A four-state model of the π population of C1 in 3-aminoaniline, bounded by hand

3-Aminoaniline, C₆H₈N₂, is the planar ring C(NH₂)–CH–C(NH₂)–CH–CH–CH, numbered 1 to 6 in that order, with N7 on C1 and N8 on C3. The ring atoms lie on a circle in the yz plane, with z pointing from its centre to C2 and numbers increasing from +z towards +y, and outside bonds are radial (120° angles within substituents). Its bonds, and their symmetric copies, are C1–C2 = 1.41, C3–C4 = 1.41, C4–C5 = 1.39, C1–N7 = 1.38, N–H = 1.01 and C–H = 1.09 Å. Take the Coulomb Hamiltonian Ĥ of 10 π electrons (48 more are frozen) in 8 orbitals: π₁² π₂² π₃² π₄² π₅² of Hartree–Fock (RHF) in cc-pVDZ, and the 3 virtual π combinations closest to the STO-3G space. A is the π population of C1, the number of electrons in its atomic orbital, averaged over its C₂v images. Atomic orbitals are the valence STO-3G functions, projected on the active orbitals and Löwdin-orthogonalized.

Keep only the RHF determinant Φ and the normalized parts π₄ π₅ → π₆ π₇ of ĤΦ, π₅ → π₇ of AΦ and π₅² → π₇² of ĤΦ. In that order, rounding defines a finite model. With rows separated by semicolons, the energy above Φ's, in 0.01 Eh, is
H = [0, 7, 0, 6; 7, 72, 3, −1; 0, 3, 37, 5; 6, −1, 5, 68],
and A = 0.8679 + 0.01B, with
B = [0, 0, 22, 0; 0, 25, −6, 0; 22, −6, 21, 22; 0, 0, 22, 42].
Enclose ⟨B⟩ in the lowest eigenvector ψ of H, whose eigenvalue is E₀. Bounds are rounded outwards.

The bounds on s² and 2sΔ, and the second proof's energy U, are rounded up before they are used. Widths and the percentage come from the printed numbers.

Without its first row and column, H has Gershgorin discs that start at 72 − 3 − 1 = 68, 37 − 3 − 5 = 29 and 68 − 1 − 5 = 62. By interlacing, its second eigenvalue is at least β = 29. The discs of B give −29 ≤ B ≤ 71. A trial vector with mean energy U and variance σ² is within an angle of ψ whose sine s obeys s² ≤ σ²/(σ² + (β − U)²). If B has mean b and variance Δ² in it, splitting ψ along and across it gives b − 2sΔ − s²(b + 29) ≤ ⟨B⟩ ≤ b + 2sΔ + s²(71 − b).

Φ itself has U = b = 0, σ² = 7² + 6² = 85 and Δ² = 22² = 484. So s² ≤ 85/(85 + 29²) ≈ 0.0918, 2sΔ ≤ 13.4, and ⟨B⟩ lies in [−17, 20].

First-order perturbation theory gives (1, −7/72, 0/37, −6/68), and 20 times that rounds to v = (20, −2, 0, −2). Then v·v = 408, Hv = (−26, −2, −16, −14) and Bv = (0, −50, 408, −84), so U = −488/408 ≈ −1.19608, σ² = 1132/408 − U² ≈ 1.3439, b = 268/408 ≈ 0.657 and Δ² = 176020/408 − b² ≈ 431.0. So s² ≤ 1.3439/(1.3439 + 30.196²) ≈ 0.00148, 2sΔ ≤ 1.60, and ⟨B⟩ lies in [−1.0, 2.4].

Correcting each entry but the first by its residual over H_ii − U gives (20, −2 + 4.4/73.2, 16/38.2, −2 + 16.4/69.2), and 5 times that rounds to v = (100, −10, 2, −9). Then v·v = 10185, Hv = (−124, −5, −1, 8) and Bv = (44, −262, 2104, −334), so U = −12424/10185 ≈ −1.2198331, σ² = 15466/10185 − U² ≈ 0.030515, b = 14234/10185 ≈ 1.398 and Δ² = 4608952/10185 − b² ≈ 450.6. So s² ≤ 0.030515/(0.030515 + 30.22²) ≈ 3.35×10⁻⁵, 2sΔ ≤ 0.246, and ⟨B⟩ lies in [1.15, 1.65].

A second proof needs no gap. If H + λB − L is positive, its mean in ψ gives λ⟨B⟩ ≥ L − E₀ ≥ L − U, with U = −1.21983 from the last v. Each L is just under the lowest eigenvalue of H + λB, found numerically, at the best of 12 round λ of each sign. For λ = 0.005 and L = −1.21378 that matrix is [1.21378, 7, 0.11, 6; 7, 73.33878, 2.97, −1; 0.11, 2.97, 38.31878, 5.11; 6, −1, 5.11, 69.42378]. Eliminating from the last row up, exactly but shown rounded, leaves [0.695226, 7.086426, −0.331635; 7.086426, 73.324376, 3.043606; −0.331635, 3.043606, 37.942654], then [0.692327, 7.113028; 7.113028, 73.08023], and finally 0.692327 − 7.113028²/73.08023 ≈ 3×10⁻⁶. All pivots are positive, so ⟨B⟩ ≥ (−1.21378 + 1.21983)/0.005 = 1.21.

For λ = −0.005 and L = −1.22735 that matrix is [1.22735, 7, −0.11, 6; 7, 73.10235, 3.03, −1; −0.11, 3.03, 38.12235, 4.89; 6, −1, 4.89, 69.01735]. Eliminating from the last row up, exactly but shown rounded, leaves [0.705742, 7.086935, −0.53511; 7.086935, 73.087861, 3.100852; −0.53511, 3.100852, 37.775885], then [0.698162, 7.130859; 7.130859, 72.833326], and finally 0.698162 − 7.130859²/72.833326 ≈ 4×10⁻⁶. All pivots are positive, so ⟨B⟩ ≤ (−1.22735 + 1.21983)/(−0.005) = 1.504.

The second proof's interval is 1.7 times narrower than the first proof's best. Together they put ⟨B⟩ in [1.21, 1.504], and this model's ⟨A⟩ in [0.88, 0.88294]. Diagonalization (uncertified) gives E₀ = −1.22026, a second eigenvalue of 36.0 against β = 29, and ⟨B⟩ = 1.357, of whose size the width is 22%. With all ¹A₁ states of these orbitals, ⟨A⟩ would be 0.913; the bounds cover neither the truncation nor the rounding.